Raising a lower bound with T1 and T2 operators, a few at a time: 7 electrons in 6 orbitals of CCl at 1.85 Å

CCl, with its nuclei 1.85 Å apart along z. We keep 7 electrons in 6 atom-centred combinations of ROHF/cc-pVDZ orbitals of the doublet, and freeze the other 16. They are 1 = s(C), 2 = sp(C→Cl), 3 = sp(Cl→C), 4 = px(Cl), 5 = px(C), 6 = py(C).

Let a_p and b_p remove an up and a down electron from orbital p, and E_pq = a_p†a_q + b_p†b_q. Then H = Σ h_pq E_pq + ½ Σ (pq|rs) (E_pq E_rs − δ_qr E_ps) is defined by these rounded integrals, with h_pq = h_qp and (pq|rs) = (qp|rs) = (rs|pq). Any others are set to zero. That can drop small repulsion integrals, apart from their mean field, which we add to h. With that and the rounding, this H is only a model of the active space. Energies are in millihartree.
h11 = −3016, h22 = −3104, h33 = −2959, h44 = −2578, h55 = −2821, h66 = −2811, h12 = −268, h13 = −101, h23 = −336, h45 = −77
(11|11) = 611, (11|22) = 559, (11|33) = 287, (11|44) = 235, (11|55) = 562, (11|66) = 556, (22|22) = 713, (22|33) = 398, (22|44) = 299, (22|55) = 573, (22|66) = 564, (33|33) = 646, (33|44) = 504, (33|55) = 317, (33|66) = 327, (44|44) = 533, (44|55) = 260, (44|66) = 269, (55|55) = 598, (55|66) = 529, (66|66) = 581
(12|12) = 81, (13|13) = 5, (15|15) = 110, (16|16) = 108, (23|23) = 15, (24|24) = 2, (25|25) = 44, (26|26) = 39, (34|34) = 44, (35|35) = 3, (36|36) = 2, (45|45) = 3, (46|46) = 2, (56|56) = 29
(11|12) = −39, (11|13) = 23, (11|23) = −11, (11|45) = −5, (22|12) = 63, (22|13) = 13, (22|23) = 17, (22|45) = 5, (33|12) = 57, (33|13) = −21, (33|23) = 32, (33|45) = 9, (44|12) = 39, (44|13) = −20, (44|23) = 9, (55|12) = 22, (55|13) = 13, (66|12) = 19, (66|13) = 12, (66|45) = −2
(12|13) = −11, (12|23) = 17, (12|45) = 6, (14|15) = −4, (14|34) = −3, (15|24) = 6, (15|25) = 30, (15|34) = 10, (15|35) = 3, (16|26) = 25, (23|45) = 4, (24|25) = 4, (24|34) = 2, (24|35) = 2, (25|34) = 10, (26|36) = −2, (34|35) = 6

E₀ is the lowest energy of this finite-basis H for 7 electrons with total spin 1/2. ⟨H⟩ is linear in the moments γ_pq = ⟨E_pq⟩ and Γ(pq|rs) = ⟨E_pq E_rs⟩ − δ_qr γ_ps, the spin-free one- and two-electron reduced density matrices (RDMs). As H is real, we can take the state to be real, with γ_pq = γ_qp and Γ(pq|rs) = Γ(rs|pq) = Γ(qp|sr). Minimizing ⟨H⟩ over all values of the moments that meet a chosen set of necessary conditions is a semidefinite program, and gives a lower bound (the variational 2-RDM method, or bootstrap).

Our operators are the excitations E_pq, the triplet excitations M_pq = √6 b_p†a_q, the singlet pairs S_pq = b_q a_p + b_p a_q, the triplet pairs T_pq = √6 a_q a_p, the hole pairs S† and T†, and c_p = √2 a_p and c†. The square roots only clear fractions. Averaging a state over all directions of its spin leaves γ and Γ unchanged, so we always do so, for trial states too. Then γ and Γ determine the averages of our operators' products, through ⟨a_p†a_q⟩ = γ_pq/2, ⟨a_p†b_r†b_s a_q⟩ = [2Γ(pq|rs) + Γ(ps|rq)]/6 and ⟨a_p†a_r†a_s a_q⟩ = [Γ(pq|rs) − Γ(ps|rq)]/6, and the same with a and b exchanged.

The N-representability conditions that we impose are:
- Sum rules, two for the number of electrons and one for the total spin: Σ γ_pp = 7, Σ_r Γ(pq|rr) = 6γ_pq and Σ Γ(pq|qp) = −12.
- The square O†O has ⟨O†O⟩ ≥ 0 for every real combination O of the operators in a chosen basis, so that their moment matrix ⟨A†B⟩ is positive semidefinite. It has a block for each type of operator, and the constant 1 counts as type E. Complete blocks give the P (S, T), Q (S†, T†) and G (E, M) conditions.

For a cubic operator O, the three-body terms cancel in the anticommutator {O†, O} = O†O + OO†, which we take as its square. So ⟨{O†, O}⟩ ≥ 0 is one more condition on the same moments (Erdahl). Cubic operators in the basis get blocks of their own, with entries ⟨{A†, B}⟩. The blocks Ec and Ma hold the products E_pq c_r (spin 1/2) and M_pq a_r (spin 3/2), and if complete they give the T2 condition. Sc and Ta hold S_pq c_r (spin 1/2) and T_pq a_r (spin 3/2), and give T1. Not all are independent, as S_pq c_r + S_qr c_p + S_rp c_q = 0.

This H is small enough to diagonalize, so we do that first. To make a trial state, we take the main kets of the exact lowest state, and optimize and round their amplitudes. This trial state, which we don't normalize, gives an upper bound. In its kets, pq creates the singlet pair a_p†b_q† + a_q†b_p†, pp creates a_p†b_p†, and a lone p creates a_p†.
ψ = 200|11 33 44 6⟩ + 193|11 23 44 6⟩ + 114|11 22 44 6⟩ + 91|11 33 45 6⟩ + 57|11 23 45 6⟩ − 32|33 44 55 6⟩ − 30|23 44 55 6⟩ + 22|11 22 45 6⟩ − 18|22 33 44 6⟩ − 18|22 44 55 6⟩ + 14|11 33 55 6⟩ + 10|11 26 44 3⟩ + 9|11 33 56 4⟩ − 8|22 33 45 6⟩ + 7|26 33 44 1⟩ + 6|11 23 55 6⟩ − 6|13 22 44 6⟩ − 5|11 22 33 6⟩ + 5|11 23 56 4⟩ + 5|12 33 45 6⟩ − 5|13 22 45 6⟩ + 5|16 22 44 3⟩ + 3|11 25 34 6⟩ + 3|11 26 45 3⟩ − 3|11 44 55 6⟩ − 3|13 44 55 6⟩ − 3|16 33 45 2⟩ + 2|11 22 55 6⟩ + 2|11 22 56 4⟩ − 2|12 44 55 6⟩
Its energy is U ≈ −12561.875. The orbitals hold 1.95, 0.73, 1.28, 1.82, 0.22 and 1.00 electrons. By the gap we mean U minus the lower bound, and by a gain or loss a rise or fall of the lower bound. We also use E₀ to judge our progress and decide when to stop.

We start with every linear and quadratic operator in the basis. The bound is then −12574.86.

At each step we look for single operators or small groups that would rule out the current minimizer, and shortlist them, mainly by cheap estimates that use ψ. We try each candidate by solving again, and keep the one that raises the bound most per operator. Those that we show or work through are picked afterwards: the winner, and a sample that favours large gains and violations. Choices are made before rounding, and ties or very near ties are broken arbitrarily. Gains, losses and computed bounds follow from the rounded gaps, so a very small gain or loss shows as zero. Moments, matrix entries, weights and other diagnostics are each rounded from unrounded values, so they can disagree in the last digits, or show as zero when small. Numbers are computed in floating point unless they are called proved. Proved bounds are rounded outwards, and the windows between them come from the printed numbers. By the minimizer we mean the optimal moments, taken near their analytic centre if they aren't unique.

Step 1. The gap is 12.98. We try 32 candidates, and show 5.
Gains from some candidates: E11c6, E16c1 and E26c1 → 1.05; M52a3 → 0.10; S56c1 → 0.03; S66c1 → 0.09; T12a3 → 0.05.
A larger group can help where its members can't. So when progress is slow, we may also add many of a block's operators at once, and repeatedly drop those that the certificate needs least. Of the groups along the way that are small enough for one step (never over 14) and keep over 15% of the gain that the pruning starts with, we take the one that gains most per operator. Blocks that are hardly violated or lack fewer than four operators are left out. A dash means that the operators added gain too little to be worth pruning, or that pruning left no such group. In blocks Ec, Ma and Sc the pruning starts from only 64 of the missing operators.
block | lowest eigenvalue if complete | missing operators | gain from all | group left by pruning | its gain | per operator
Ec | −0.062 | 216 | 9.13 | E11c1, E11c2, E11c5, E11c6, E12c1, E12c3, E15c1, E16c1, E22c1, E33c1, E44c1, E55c1, E66c1 | 1.67 | 0.13
Ma | −0.067 | 90 | 4.58 | M11a3, M12a3, M21a2, M21a3, M32a3, M42a4, M43a5, M52a3, M52a4, M52a5, M62a3, M62a6, M63a6 | 1.94 | 0.15
Sc | −0.11 | 90 | 4.76 | S11c2, S11c3, S22c1, S33c1, S33c2, S55c2, S66c1, S66c2 | 1.65 | 0.21
Ta | −0.021 | 20 | 0.38 | – | – | –
We keep E11c6, E16c1 and E26c1.

The dual solution is a certificate: it writes ⟨H⟩ as the bound plus nonnegative terms, such as weighted squares. A term's slack is its value in ψ, so the slacks add up to the gap and show where the bound, or ψ, falls short. In a tight certificate, an operator's square can therefore have a large weight only if the operator nearly annihilates ψ. A certificate's split into squares isn't unique, so squares that we quote in different places can come from different splits. In tables, O combines the new operators, and perhaps some already in the basis, so that its square has a negative average at the minimizer.

Step 2. The gap is 11.93. We try 48 candidates, and show 9.
Terms with most slack, taking at most one from each block: the square of M33 − 0.8 M32 + 0.41 M23 − 0.4 M45 + … with weight 33 has 2.8; the square of E33 + 0.45 E44 − 0.4 E32 − 2.03 + … with weight 281 has 1.2; the square of E16c1 + 0.5 E11c6 + 0.2 E26c1 with weight 33 has 1.1.
The minimizer has Γ(11|33) = 2.43 (2.49 in ψ) and γ22 = 0.748 (0.733 in ψ). For A = T12a3,
⟨{A†, A}⟩ = 6 − 3γ11 − 3γ22 − 3γ33 + Γ(11|22) + Γ(11|33) − Γ(12|21) − Γ(13|31) + Γ(22|33) − Γ(23|32) = −0.007
So O = A has ⟨{O†, O}⟩ = −0.0070, against 0.0054 in ψ.
Adding T12a3 gains 0.02.
Other candidates:
add | O | ⟨{O†, O}⟩ | in ψ | gain
E36c1 | E16c1 + 0.5 E11c6 + 0.4 E26c1 + 0.2 E36c1 | −0.010 | 0.054 | 0.23
M11a3, M12a3, M21a2 | M12a3 + 0.7 M11a3 − 0.2 M21a2 | −0.034 | 0.023 | 0.55
M22a6, M32a6, M33a6 | M33a6 + 0.8 M22a6 + 0.1 M32a6 | −0.050 | 0.048 | 0.34
M62a3 | M62a3 | −0.027 | 0.016 | 0.10
S46c1, S56c1 | S56c1 − 0.1 S46c1 | −0.062 | 0.063 | 0.27
S56c1 | S56c1 | −0.042 | 0.14 | 0.11
S66c1 | S66c1 | −0.078 | 0 | 0.22
T23a6 | T23a6 | −0.020 | 0.016 | 0.13
We keep E36c1, which takes two electrons from s(C) and py(C) and puts one into sp(Cl→C).

Step 3. The gap is 11.70. We try 48 candidates, and show 7.
Gains from some candidates: E11c5, E13c5 and E15c1 → 0.21; E11c5, E15c1 and E35c1 → 0.47; M11a3, M12a3, M21a2, M51a5 and M63a6 → 0.89; S45c1, S55c1 and S66c1 → 0.24; S56c1 → 0.12; S66c1 → 0.17; T23a6 → 0.13.
We again add many operators at once and prune them. In blocks Ec, Ma and Sc the pruning starts from only 64 of the missing operators.
block | lowest eigenvalue if complete | missing operators | gain from all | group left by pruning | its gain | per operator
Ec | −0.053 | 212 | 7.85 | E11c1, E11c2, E11c5, E12c1, E12c3, E15c1, E22c1, E25c1, E33c1, E44c1, E55c1, E66c1 | 1.66 | 0.14
Ma | −0.060 | 90 | 4.28 | M11a3, M12a3, M21a2, M21a3, M22a3, M31a2, M52a3, M62a3 | 1.43 | 0.18
Sc | −0.12 | 90 | 4.59 | S11c2, S11c3, S33c2, S55c2, S66c1, S66c2 | 1.44 | 0.24
Ta | −0.025 | 20 | 0.45 | T12a3, T23a6 | 0.18 | 0.090
We keep S11c2, S11c3, S33c2, S55c2, S66c1 and S66c2.

Step 4. The gap is 10.26. We try 48 candidates, and show 8.
(a) The minimizer has Γ(11|66) = 0.66 (1.95 in ψ) and γ55 = 0.79 (0.22 in ψ). For A = S56c1 and B = S46c1,
⟨{A†, A}⟩ = 4 − 2γ11 − 2γ55 − 2γ66 + Γ(11|55) + Γ(11|66) + 2Γ(55|66) + 2Γ(56|65) = −0.03
⟨{A†, B}⟩ = −2γ45 + Γ(11|45) + 2Γ(45|66) + 2Γ(46|65) = 0.16, ⟨{B†, B}⟩ = 4 − 2γ11 − 2γ44 − 2γ66 + Γ(11|44) + Γ(11|66) + 2Γ(44|66) + 2Γ(46|64) = 0.68
So O = A − 0.2B has ⟨{O†, O}⟩ = −0.067, against 0.027 in ψ.
Adding S46c1 and S56c1 gains 0.46, and separately they gain 0.00 and 0.07.
(b) The minimizer has Γ(15|51) = −0.76 (−0.18 in ψ; coefficient 110 in ⟨H⟩). For A = E15c1, B = E11c5 and C = E25c1,
⟨{A†, A}⟩ = 2γ11 − Γ(11|11) + Γ(11|55) + 2Γ(15|51) = 1.901
⟨{A†, B}⟩ = −γ11 − Γ(11|11) = −3.847, ⟨{B†, B}⟩ = 2γ11 + 2Γ(11|11) = 7.69
⟨{A†, C}⟩ = 2γ12 − Γ(11|12) + 2Γ(15|52) = −0.13, ⟨{B†, C}⟩ = −γ12 − Γ(11|12) − Γ(15|52) = 0.04, ⟨{C†, C}⟩ = 2γ22 − Γ(11|22) + Γ(11|55) + 2Γ(25|52) = 0.85
So O = A + 0.5B + 0.1C has ⟨{O†, O}⟩ = −0.037, against 0.0054 in ψ.
Adding E11c5, E15c1 and E25c1 gains 0.49, though none of them helps alone.
Gains from other candidates: S12c3 → 0.06; S22c1 → 0.06; S45c1 → 0.00; S55c3 → 0.05; S56c1 → 0.07; T23a6 → 0.03.
We keep S46c1 and S56c1. To see why S56c1 and S46c1 go together, note that S56c1|11 23 45 6⟩ = S46c1|11 23 44 6⟩ and S56c1|11 23 56 4⟩ = −2 S46c1|11 23 44 6⟩. In ψ, |11 23 45 6⟩, |11 23 56 4⟩ and |11 23 44 6⟩ have amplitudes 57, 5 and 193, so they cancel in S56c1 − 0.24 S46c1. Its square averages to 0.023 in ψ, against 0.14 for S56c1 alone. The new certificate has S46c1 in the square of S56c1 − 0.2 S46c1, with weight 8.3, and its cross terms with S46c1 supply −3.4 of the coefficient −10 of Γ(11|45) in ⟨H⟩.

Step 5. The gap is 9.80. We try 48 candidates, and show 6.
Gains from some candidates: E11c5, E15c1 and E35c1 → 0.45; S14c6, S15c6 and S35c6 → 0.25; S16c5 → 0.06; S22c6, S26c3 and S33c6 → 0.06; S45c1 and S55c1 → 0.10; S45c2 → 0.08.
We again add many operators at once and prune them. In blocks Ec, Ma and Sc the pruning starts from only 64 of the missing operators.
block | lowest eigenvalue if complete | missing operators | gain from all | group left by pruning | its gain | per operator
Ec | −0.051 | 212 | 6.64 | E11c5, E15c1, E25c1 | 0.60 | 0.20
Ma | −0.048 | 90 | 3.22 | M11a3, M12a3, M21a3, M22a3, M31a2, M31a3 | 0.88 | 0.15
Sc | −0.089 | 82 | 2.69 | S12c3, S22c1, S22c3, S33c1, S66c3 | 0.89 | 0.18
Ta | −0.012 | 20 | 0.05 | – | – | –
We keep E11c5, E15c1 and E25c1.

Step 6. The gap is 9.20. We try 48 candidates, and show 7.
Gains from some candidates: E24c1 → 0.05; E34c1 → 0.06; S12c3 and S22c1 → 0.16; S44c1, S45c1 and S55c1 → 0.26; S45c1 and S55c1 → 0.21; S66c3 → 0.07; T12a3 → 0.01.
We again add many operators at once and prune them. In blocks Ec, Ma and Sc the pruning starts from only 64 of the missing operators.
block | lowest eigenvalue if complete | missing operators | gain from all | group left by pruning | its gain | per operator
Ec | −0.034 | 209 | 6.04 | E11c1, E11c2, E12c1, E12c3, E16c2, E22c1, E22c6, E26c2, E33c1, E33c6, E36c3, E44c1, E55c1, E66c1 | 0.52 | 0.037
Ma | −0.044 | 90 | 2.90 | M11a3, M12a3, M21a3, M22a3, M31a2, M31a3 | 0.78 | 0.13
Sc | −0.11 | 82 | 2.46 | S22c1, S33c1 | 0.44 | 0.22
Ta | −0.0082 | 20 | 0.03 | – | – | –
We keep S22c1 and S33c1.

Step 7. The gap is 8.76. We try 48 candidates, and show 5.
Slack in each block or other part of the certificate, leaving out any that rounds to zero: E 1.7, M 2.5, S 0.9, S† 1.0, T† 0.8, Ec 1.2, Sc 0.7.
Terms with most slack: the square of M32 − 0.72 M33 + 0.52 M45 − 0.5 M13 + … with weight 30 has 1.2; the square of E16c1 + 0.5 E11c6 + 0.23 E26c1 + 0.08 E36c1 with weight 46 has 1.0.
Gains from some candidates: E12c5 and E15c2 → 0.14; S12c3 → 0.14; S22c3 → 0.10; S45c2 → 0.04; S66c3 → 0.03.
We again add many operators at once and prune them. In blocks Ec, Ma and Sc the pruning starts from only 64 of the missing operators.
block | lowest eigenvalue if complete | missing operators | gain from all | group left by pruning | its gain | per operator
Ec | −0.028 | 209 | 5.60 | E11c1, E11c2, E12c1, E12c3, E16c2, E16c3, E22c1, E33c1, E44c1, E55c1, E66c1 | 0.29 | 0.026
Ma | −0.045 | 90 | 2.75 | M11a3, M12a3, M21a3, M31a3, M32a3, M52a5, M62a6 | 0.74 | 0.11
Sc | −0.11 | 80 | 2.02 | S12c3, S22c3 | 0.36 | 0.18
Ta | −0.022 | 20 | 0.04 | – | – | –
We keep S12c3 and S22c3.

Step 8. The gap is 8.40. We try 49 candidates, and show 6.
Gains from some candidates: E34c1 → 0.09; M11a3, M12a3 and M53a5 → 0.11; S23c1 and S45c3 → 0.04; S45c1 and S55c1 → 0.19; S66c3 → 0.21; T23a6 → 0.05.
We again add many operators at once and prune them. In blocks Ec, Ma and Sc the pruning starts from only 64 of the missing operators.
block | lowest eigenvalue if complete | missing operators | gain from all | group left by pruning | its gain | per operator
Ec | −0.030 | 209 | 5.26 | E16c2, E16c3, E22c6, E26c2, E33c6, E36c3 | 0.30 | 0.050
Ma | −0.050 | 90 | 3.03 | M11a2, M11a3, M12a3, M21a3, M22a3, M31a2, M32a3, M42a4, M43a5, M52a5, M53a5, M62a6, M63a6 | 1.45 | 0.11
Sc | −0.10 | 78 | 1.66 | S45c1, S55c1, S66c3 | 0.32 | 0.11
Ta | −0.018 | 20 | 0.08 | – | – | –
We keep S66c3, which takes three electrons from sp(Cl→C) and py(C).

Step 9. The gap is 8.19. We try 48 candidates, and show 7.
Gains from some candidates: M11a3 and M12a3 → 0.01; M11a3, M12a3 and M21a2 → 0.25; M11a3, M12a3, M21a2, M53a5 and M63a6 → 0.50; S16c3, S22c6, S26c3, S33c6 and S36c2 → 0.35; S44c1, S45c1 and S55c1 → 0.17; S44c2 → 0.08; S45c1 and S55c1 → 0.11.
We again add many operators at once and prune them. In blocks Ec, Ma and Sc the pruning starts from only 64 of the missing operators.
block | lowest eigenvalue if complete | missing operators | gain from all | group left by pruning | its gain | per operator
Ec | −0.026 | 209 | 5.05 | E16c2, E16c3, E22c6, E26c2, E33c6, E36c3 | 0.27 | 0.045
Ma | −0.044 | 90 | 2.88 | M11a3, M12a3, M21a3, M31a3, M32a3, M52a5, M62a6 | 0.85 | 0.12
Sc | −0.075 | 77 | 1.45 | S13c2, S16c3, S22c6, S26c3, S33c6, S36c2, S44c2, S45c1, S45c2, S45c3, S55c1, S55c3 | 0.86 | 0.072
Ta | −0.020 | 20 | 0.07 | – | – | –
We keep M11a3, M12a3, M21a3, M31a3, M32a3, M52a5 and M62a6.

At step 4 we also tried adding many operators at once and pruning them, but got no better small group. With 27 operators added, the bound is −12569.22 and the gap is 7.34. We stop here to keep the program small.

Gains from completing one block: Ec → 4.20; Ma → 2.03; Sc → 1.39; Ta → 0.01.
Completing every cubic block would leave a gap of 2.634.

To see which of the first 8 choices still matter, we take each out of the final basis in turn:
operators | gain when added | loss if removed now
E11c6, E16c1, E26c1 | 1.05 | 1.79
E36c1 | 0.23 | 0.22
S11c2, S11c3, S33c2, S55c2, S66c1, S66c2 | 1.44 | 2.15
S46c1, S56c1 | 0.46 | 0.42
E11c5, E15c1, E25c1 | 0.60 | 0.66
S22c1, S33c1 | 0.44 | 1.11
S12c3, S22c3 | 0.36 | 0.66
S66c3 | 0.21 | 0.08

The sum-of-squares certificate for the conditions that we chose, rounded to rational numbers and verified in exact arithmetic, proves E₀ ≥ −12569.22. These are some of its main squares:
weight | operator | slack
177 | E33 − 0.67 E32 + 0.67 E44 − 1.75 + … | 0.5
50 | E16c1 + 0.5 E11c6 + 0.25 E26c1 + 0.12 E36c1 | 1.1
33 | M32a3 + 0.42 M11a3 + 0.36 M12a3 + 0.22 M31a3 + … | 0.4
29 | E15c1 + 0.5 E11c5 + 0.13 E25c1 | 0.2
15 | S22c3 + 0.64 S12c3 + 0.43 S11c2 − 0.41 S66c1 + … | 0.5
14 | S33c2 − 0.42 S11c2 + 0.37 S11c3 − 0.33 S12c3 + … | 0.2
Note that E16c1|11 23 44 6⟩ = −0.5 E11c6|11 23 44 6⟩. So this ket of ψ is annihilated by E16c1 + 0.5 E11c6. Its square averages to 0.010 in ψ, against 2.0 for E16c1 alone.
Note that (E15c1)†|11 23 44 6⟩ = −0.5 (E11c5)†|11 23 44 6⟩. So this ket of ψ is annihilated by the adjoint of E15c1 + 0.5 E11c5. Its square averages to 0.006 in ψ, against 2.0 for E15c1 alone.
Note that S11c2|11 23 44 6⟩ = S11c3|11 33 44 6⟩. These kets have amplitudes 193 and 200 in ψ, so they cancel in S11c2 − 0.96 S11c3. Its square averages to 0.74 in ψ, against 2.9 for S11c2 alone.

With the trial state, we have proved −12569.22 ≤ E₀ ≤ −12561.87, a window of 7.35. Our earlier diagonalization gave E₀ ≈ −12562.14, so the lower bound is off by 7.08 and the upper by 0.27.